Sharing the kinetic energy among the terms of the potential −1/r^(3/2) − 1/√r

In the continuum in three dimensions, H = −∇² + V(r) (ħ = 1, mass ½), with V(r) = −1/r^(3/2) − 1/√r. Bound the lowest level E for ℓ = 0, ℓ = 2 and ℓ = 4 by splitting H into two one-term problems. Errors, in brackets, are relative to the binding energy.

Bounds are rounded outwards (lower ones down, upper ones up), and the scaled levels ε are rounded down. Errors come from the printed numbers.

Give each term a share x of T = −∇². The lowest level of a sum is at least the sum of the lowest levels, which by scaling are ε/x³ for −1/r^(3/2) and ε/x^(1/3) for −1/√r. Each ε is the level for coefficients of unit size. It depends on λ, where the centrifugal term is (λ² − ¼)/r². Validated node counts bound ε from below. The best shares make ⟨T⟩ equal in the pieces' own ground states. Next, λ²/r² can have its own shares y, so that a piece's kinetic part is proportional to x(−d²/dr² − 1/(4r²)) + yλ²/r², and its own λ is λ√(y/x). The best y make the pieces agree on ⟨1/r²⟩ too. Moments are uncertified, as is a piece's slack, which is its energy in the true state minus its lowest level. Errors are measured from the middle of the true level's interval.

For ℓ = 0, λ = 0.5, and the true level has −1.27715 < E < −1.27714, ⟨T⟩ ≈ 1.72 and ⟨1/r²⟩ ≈ 3.95. With ε = −0.29863 and −0.438042, equal shares give −2.389 − 0.552, or E ≥ −2.95 (131%), and ⟨T⟩ ≈ 14.3 and 0.368. Shares 0.845 and 0.155 give −0.4950 − 0.8155, or E ≥ −1.311 (2.7%), with ⟨T⟩ ≈ 1.76 and 1.75, and ⟨1/r²⟩ ≈ 4.24 and 3.11. With both kinds of share:
term | x | y | own λ | ε | level | ⟨1/r²⟩ | share of slack
−1/r^(3/2) | 0.75 | 0.9166 | 0.55275 | −0.206338 | −0.4891 | 4.01 | 26%
−1/√r | 0.25 | 0.0834 | 0.28879 | −0.502866 | −0.7983 | 4.01 | 74%
This sums to E ≥ −1.288 (0.85%), so y removes 68% of the error. The radial function exp(−½r/b) has ⟨H⟩ ≈ 0.25/b² − 0.443113/b^(3/2) − 0.66467/√b. At b = 0.395 that is 1.6023 − 1.7849 − 1.0576, so E ≤ −1.240 (2.9%). The radial function exp(−½(r/b)^0.78) has ⟨H⟩ ≈ 0.0807373/b² − 0.19544/b^(3/2) − 0.490963/√b. At b = 0.217 that is 1.71457 − 1.93341 − 1.05395, so E ≤ −1.2727 (0.35%).

For ℓ = 2, λ = 2.5, and the true level has −0.25512978 < E < −0.25512977, ⟨T⟩ ≈ 0.111 and ⟨1/r²⟩ ≈ 0.0146. With ε = −0.000197046 and −0.221506, equal shares give −0.0016 − 0.2791, or E ≥ −0.281 (10%), and ⟨T⟩ ≈ 0.00946 and 0.186. Shares 0.269 and 0.731 give −0.010123 − 0.245893, or E ≥ −0.25602 (0.35%), with ⟨T⟩ ≈ 0.113 and 0.112, and ⟨1/r²⟩ ≈ 0.0159 and 0.0144. With both kinds of share:
term | x | y | own λ | ε | level | ⟨1/r²⟩
−1/r^(3/2) | 0.12 | 0.297 | 3.9330 | −0.0000170663 | −0.0098763 | 0.0147
−1/√r | 0.88 | 0.703 | 2.2345 | −0.235046 | −0.2452780 | 0.0146
This sums to E ≥ −0.255155 (0.0099%), so y removes 97% of the error. The radial function r² exp(−½(r/b)^1.1) has ⟨H⟩ ≈ 0.41850075/b² − 0.10629063/b^(3/2) − 0.4554413/√b. At b = 1.94 that is 0.11119693 − 0.03933620 − 0.32698780, so E ≤ −0.2551270 (0.0011%).

For ℓ = 4, λ = 4.5, and the true level has −0.17014739 < E < −0.17014738, ⟨T⟩ ≈ 0.0646 and ⟨1/r²⟩ ≈ 0.00282. With ε = −0.00000809249 and −0.159171, equal shares give −0.0001 − 0.2005, or E ≥ −0.201 (18%), and ⟨T⟩ ≈ 0.000388 and 0.134. Shares 0.139 and 0.861 give −0.003013 − 0.167313, or E ≥ −0.17033 (0.11%), with ⟨T⟩ ≈ 0.0650 and 0.0648, and ⟨1/r²⟩ ≈ 0.00298 and 0.00281. With both kinds of share:
term | x | y | own λ | ε | level | ⟨1/r²⟩
−1/r^(3/2) | 0.053 | 0.148 | 7.5198 | −0.000000443277 | −0.00297747 | 0.00285
−1/√r | 0.947 | 0.852 | 4.2683 | −0.164166 | −0.16717316 | 0.00282
This sums to E ≥ −0.1701507 (0.0019%), so y removes 98% of the error. The radial function r⁴ exp(−½(r/b)^1.2) has ⟨H⟩ ≈ 0.74429644/b² − 0.07387781/b^(3/2) − 0.410718664/√b. At b = 3.39 that is 0.064765921 − 0.011836259 − 0.223071758, so E ≤ −0.1701420 (0.0032%).